Two-electron density-matrix bounds for isocyanogen (CNCN), (14e, 12o)

The model geometry is linear, with these bond lengths in Å: C1–N1 1.16; C1–N2 1.31; C2–N2 1.19. H is the Coulomb Hamiltonian of 14 electrons in the 12 natural orbitals of a ¹A₁ CASSCF/def2-SVP solution, with 6 inner orbitals (6 a₁) kept full. This finite model is defined by its integrals in double precision, and its lower bounds say nothing about the continuum.

Orbitals (C2v labels; main atomic weights):
1 (a₁): σ on N1; N1 2s 55%, N1 2p 40%
2 (a₁): σ(C2–N2); C2 2s 61%, N2 2p 26%
3 (a₁): σ(C2–N2); C2 2p 59%, C2 2s 16%
4 (b₁), 5 (b₂): π(C1–N2, C2–N2); N2 2p 56%, C1 2p 21%
6 (b₁), 7 (b₂): π(C1–N1); N1 2p 46%, C1 2p 28%
8 (b₁), 9 (b₂): π*(C1–N1); N1 2p 38%, C1 2p 31%, C2 2p 28%
10 (b₁), 11 (b₂): π*(C1–N2, C2–N2); C2 2p 41%, N2 2p 28%
12 (a₁): σ*(C2–N2); C2 2p 38%, N2 2s 30%, C2 2s 19%

The determinant Φ with occupations |222222200000⟩ lies at −184.4059 hartree. E is H's lowest singlet eigenvalue, in millihartree (mEh) from there, and −E will be called the correlation energy. How closely does each positivity condition bound E, and what does it forbid?

Energy bounds are rounded outwards (lower ones down, upper ones up). The gaps and percentages that follow come from the printed numbers, and are rounded down where marked ≥.

⟨H⟩ is linear in the one- and two-electron density matrices (the moments), so its minimum under conditions that every state obeys is a lower bound, here certified in interval arithmetic. The minimizing moments are called the optimum. With annihilators a, occupations n = a†a and their total N, ⟨B†B⟩ ≥ 0 for any linear combination B of monomials aa (D), a†a† (Q) or a†a (G). For aaa (T1) or a†aa (T2), the three-electron terms cancel in ⟨B†B + BB†⟩ ≥ 0. The moments are spin-invariant, and obey the sum rules ⟨X(N − 14)⟩ = ⟨XS_z⟩ = 0 for X = 1 or a†a. So the 14 electrons form 28 singlet and 63 triplet pairs, and the 10 holes 15 and 30. The 1,482 distinct moments fill blocks of these sizes.
operators | A₁ | A₂ | B₁ | B₂
D, Q, spin 0 | 30 | 16 | 16 | 16
D, Q, spin 1 | 18 | 16 | 16 | 16
G, spin 0 | 48 | 32 | 32 | 32
G, spin 1 | 48 | 32 | 32 | 32
T1, spin 1/2 | 148 | 128 | 148 | 148
T1, spin 3/2 | 52 | 64 | 52 | 52
T2, spin 1/2 | 448 | 384 | 448 | 448
T2, spin 3/2 | 200 | 192 | 200 | 200

H couples Φ by V = 173 mEh to a function with occupations |222221111000⟩ that lies Δ = 983 above it, so those two alone reach about Δ/2 − √(V² + Δ²/4) = −30. Full CI (42,876 ¹A₁ functions) gives a state Ψ with the leading weights |222222200000⟩ 0.875, |222221111000⟩ 0.016, |222220220000⟩ 0.011, |222222002000⟩ 0.011, |222121210100⟩ 0.0068, |222212101010⟩ 0.0068 and occupations 1.992, 1.987, 1.981, 1.958, 1.958, 1.929, 1.929, 0.075, 0.075, 0.049, 0.049, 0.018. Ψ proves E ≤ −203.37 and is numerically exact, so a lower bound's gap to that is its own slack. Among cheaper upper bounds, CISD (186 functions) gives −181, CISDT (1,400 functions) gives −185.2 and CISDTQ (6,349 functions) gives −201.92.

In the ladder, Pauli caps each spin orbital at one electron. An eigenvalue is the least value of a condition's mean square over B with coefficients of norm 1, and the last column has those below −10⁻⁵ of the next two conditions, at each optimum.
conditions | E ≥ | gap | gap over −E | seconds | eigenvalues
D | −21464 | 21260.63 | 10454% | 1.2 | Q −6.0, G −42
D+Pauli | −14372 | 14168.63 | 6967% | 0.8 | Q −1.0, G −12
DQ | −3555 | 3351.63 | 1648% | 1 | G −3.6, T1 −0.50
DG | −267.1 | 63.73 | 31% | 1.3 | Q −0.057, T1 −0.053
DQG | −234.0 | 30.63 | 15% | 1.4 | T1 −0.013, T2 −0.023
DQG+T1 | −220.71 | 17.34 | 8.5% | 3.8 | T2 −0.011
DQG+T2 | −205.42 | 2.05 | 1.0% | 38 | –
DQG+T1+T2 | −205.42 | 2.05 | 1.0% | 42 | –

D alone lets orbital 1 [σ on N1] hold 7.00 electrons, and Pauli closes 33% of the D gap.

The D+Pauli optimum violates Q, for example on orbital 1 [σ on N1]. For B = a†₁↑a†₁↓, B†B = (1−n₁↑)(1−n₁↓) = 1 − n₁↑ − n₁↓ + n₁↑n₁↓ has the mean 0.004 in Ψ, but −0.989 in that optimum. In all, Q closes 76% of the D+Pauli gap. Imposing this inequality alone gives E ≥ −13717, or 6.1% of the gain from Q.

The DQ optimum violates G, for example on orbitals 1 [σ on N1] and 12 [σ*(C2–N2)]. For B = a†₁↑a₁₂↓, B†B = (1−n₁↑)n₁₂↓ = n₁₂↓ − n₁↑n₁₂↓ has the rounded mean 0.000 in Ψ, but −0.411 in that optimum. In all, G closes 99.1% of the DQ gap. Imposing this inequality alone gains next to nothing. All of G on these 2 orbitals gains next to nothing.

The DG optimum violates Q, for example on orbitals 1 [σ on N1] and 8 [π*(C1–N1)]. Take B₁ = a†₈↑a†₈↓ and B₂ = a†₁↑a†₁↓.
rounded mean of | Ψ | DG
B₁†B₁ = (1−n₈↑)(1−n₈↓) = 1 − n₈↑ − n₈↓ + n₈↑n₈↓ | 0.942 | 0.931
B₂†B₂ = (1−n₁↑)(1−n₁↓) = 1 − n₁↑ − n₁↓ + n₁↑n₁↓ | 0.004 | 0.003
B₁†B₂ = a₈↓a₈↑a†₁↑a†₁↓ = a†₁↑a†₁↓a₈↓a₈↑ | −0.034 | −0.094
In the last column the cross term's size exceeds the Cauchy–Schwarz limit √(0.931×0.003) = 0.053. For B = B₁ + 7B₂, ⟨B†B⟩ = 0.931 + 49×0.003 − 14×0.094 = −0.238, against 0.662 in Ψ. In all, Q closes 52% of the DG gap. Imposing this 2×2 block alone gives E ≥ −266.8, or 0.9% of the gain from Q. All of Q on these 2 orbitals gives E ≥ −266.7, or 1.2% of that gain.

The DQG optimum violates T1, for example on orbitals 4 [π(C1–N2, C2–N2)], 6 [π(C1–N1)], 8 [π*(C1–N1)] and 10 [π*(C1–N2, C2–N2)]. Take B₁ = a₈↑a₆↑a₄↑ and B₂ = a₁₀↑a₆↑a₄↑ (braces are anticommutators).
rounded mean of | Ψ | DQG
{B₁†, B₁} = n₄↑n₆↑n₈↑ + (1−n₄↑)(1−n₆↑)(1−n₈↑) = 1 − n₄↑ − n₆↑ − n₈↑ + n₄↑n₆↑ + n₄↑n₈↑ + n₆↑n₈↑ | 0.0043 | 0.0069
{B₂†, B₂} = n₄↑n₆↑n₁₀↑ + (1−n₄↑)(1−n₆↑)(1−n₁₀↑) | 0.0033 | 0.0004
{B₁†, B₂} = [n₄↑n₆↑ − (1−n₄↑)(1−n₆↑)]a†₈↑a₁₀↑ = −(1 − n₄↑ − n₆↑)a†₈↑a₁₀↑ | 0.0011 | 0.0058
In the last column the cross term's size exceeds the Cauchy–Schwarz limit √(0.0069×0.0004) = 0.0017. For B = B₁ − B₂, ⟨B†B + BB†⟩ = 0.0069 + 0.0004 − 2×0.0058 = −0.0043, against 0.0054 in Ψ. In all, T1 closes 43% of the DQG gap. Imposing this 2×2 block alone gains next to nothing. All of T1 on these 4 orbitals gives E ≥ −233.8, or 1.5% of the gain from T1.

The DQG optimum violates T2, for example on orbitals 4 [π(C1–N2, C2–N2)], 6 [π(C1–N1)], 8 [π*(C1–N1)] and 10 [π*(C1–N2, C2–N2)]. Take B₁ = a†₆↓a₁₀↑a₈↑, B₂ = a†₈↓a₁₀↑a₆↑ and B₃ = a†₈↓a₁₀↑a₄↑.
rounded mean of | Ψ | DQG
{B₁†, B₁} = (1−n₆↓)n₈↑n₁₀↑ + n₆↓(1−n₈↑)(1−n₁₀↑) = n₆↓ − n₆↓n₈↑ − n₆↓n₁₀↑ + n₈↑n₁₀↑ | 0.9260 | 0.9264
{B₂†, B₂} = n₆↑(1−n₈↓)n₁₀↑ + (1−n₆↑)n₈↓(1−n₁₀↑) | 0.0243 | 0.0205
{B₃†, B₃} = n₄↑(1−n₈↓)n₁₀↑ + (1−n₄↑)n₈↓(1−n₁₀↑) | 0.0108 | 0.0044
{B₁†, B₂} = −[n₁₀↑ + (1−n₁₀↑)]a†₈↑a†₈↓a₆↓a₆↑ = −a†₈↑a†₈↓a₆↓a₆↑ | 0.1067 | 0.1277
{B₁†, B₃} = −[n₁₀↑ + (1−n₁₀↑)]a†₈↑a†₈↓a₆↓a₄↑ = −a†₈↑a†₈↓a₆↓a₄↑ | 0.0199 | 0.0061
{B₂†, B₃} = [(1−n₈↓)n₁₀↑ − n₈↓(1−n₁₀↑)]a†₆↑a₄↑ = −(n₈↓ − n₁₀↑)a†₆↑a₄↑ | 0.0081 | 0.0067
For B = B₁ − 6B₂ + 5B₃, the last column gives ⟨B†B + BB†⟩ = 0.9264 + 36×0.0205 + 25×0.0044 − 12×0.1277 + 10×0.0061 − 60×0.0067 = −0.0990, against 0.5034 in Ψ. In all, T2 closes 93% of the DQG gap. Imposing this 3×3 block alone gains next to nothing. All of T2 on these 4 orbitals gives E ≥ −233.8, or 0.7% of the gain from T2.

The DQG+T1 optimum violates T2, for example on orbitals 1 [σ on N1] and 3 [σ(C2–N2)]. For B = a†₁↓a₃↑a₁↑, {B†, B} = n₁↑(1−n₁↓)n₃↑ + (1−n₁↑)n₁↓(1−n₃↑) = n₁↓ − n₁↑n₁↓ + n₁↑n₃↑ − n₁↓n₃↑ has the mean 0.0001 in Ψ, but −0.0004 in that optimum. In all, T2 closes 88% of the DQG+T1 gap. Imposing this inequality alone gains next to nothing. All of T2 on these 2 orbitals gains next to nothing.

The optima's moments, here and above, are uncertified. In this selection, n with no arrow counts both spins, and S is an orbital's spin.
rounded mean of | Ψ | DQG+T1+T2 | DQG+T1 | DQG | DQ
n₁ | 1.992 | 1.992 | 1.989 | 1.989 | 1.002
n₂ | 1.987 | 1.986 | 1.984 | 1.978 | 1.855
n₃ | 1.981 | 1.980 | 1.974 | 1.968 | 1.187
n₄, n₅ | 1.958 | 1.956 | 1.952 | 1.947 | 1.434
n₆, n₇ | 1.929 | 1.927 | 1.919 | 1.916 | 1.097
n₈, n₉ | 0.075 | 0.078 | 0.090 | 0.101 | 1.037
n₁₀, n₁₁ | 0.049 | 0.050 | 0.055 | 0.058 | 0.974
n₁₂ | 0.018 | 0.018 | 0.020 | 0.021 | 0.868
a†₈↑a†₈↓a₆↓a₆↑ | −0.107 | −0.109 | −0.114 | −0.128 | 0.132
a†₁₀↑a†₁₀↓a₄↓a₄↑ | −0.060 | −0.061 | −0.074 | −0.088 | 0.121
a†₁₀↑a†₁₀↓a₆↓a₆↑ | −0.040 | −0.041 | −0.042 | −0.036 | −0.138
S₆·S₈ | −0.011 | −0.011 | −0.014 | −0.013 | −0.264
S₈·S₁₀ | −0.008 | −0.009 | −0.006 | −0.006 | 0.111

So −205.42 ≤ E ≤ −203.37. CISD provably holds at least 181/234.0 ≥ 77.3% of the correlation energy by DQG, and 181/205.42 ≥ 88.1% by DQG+T1+T2.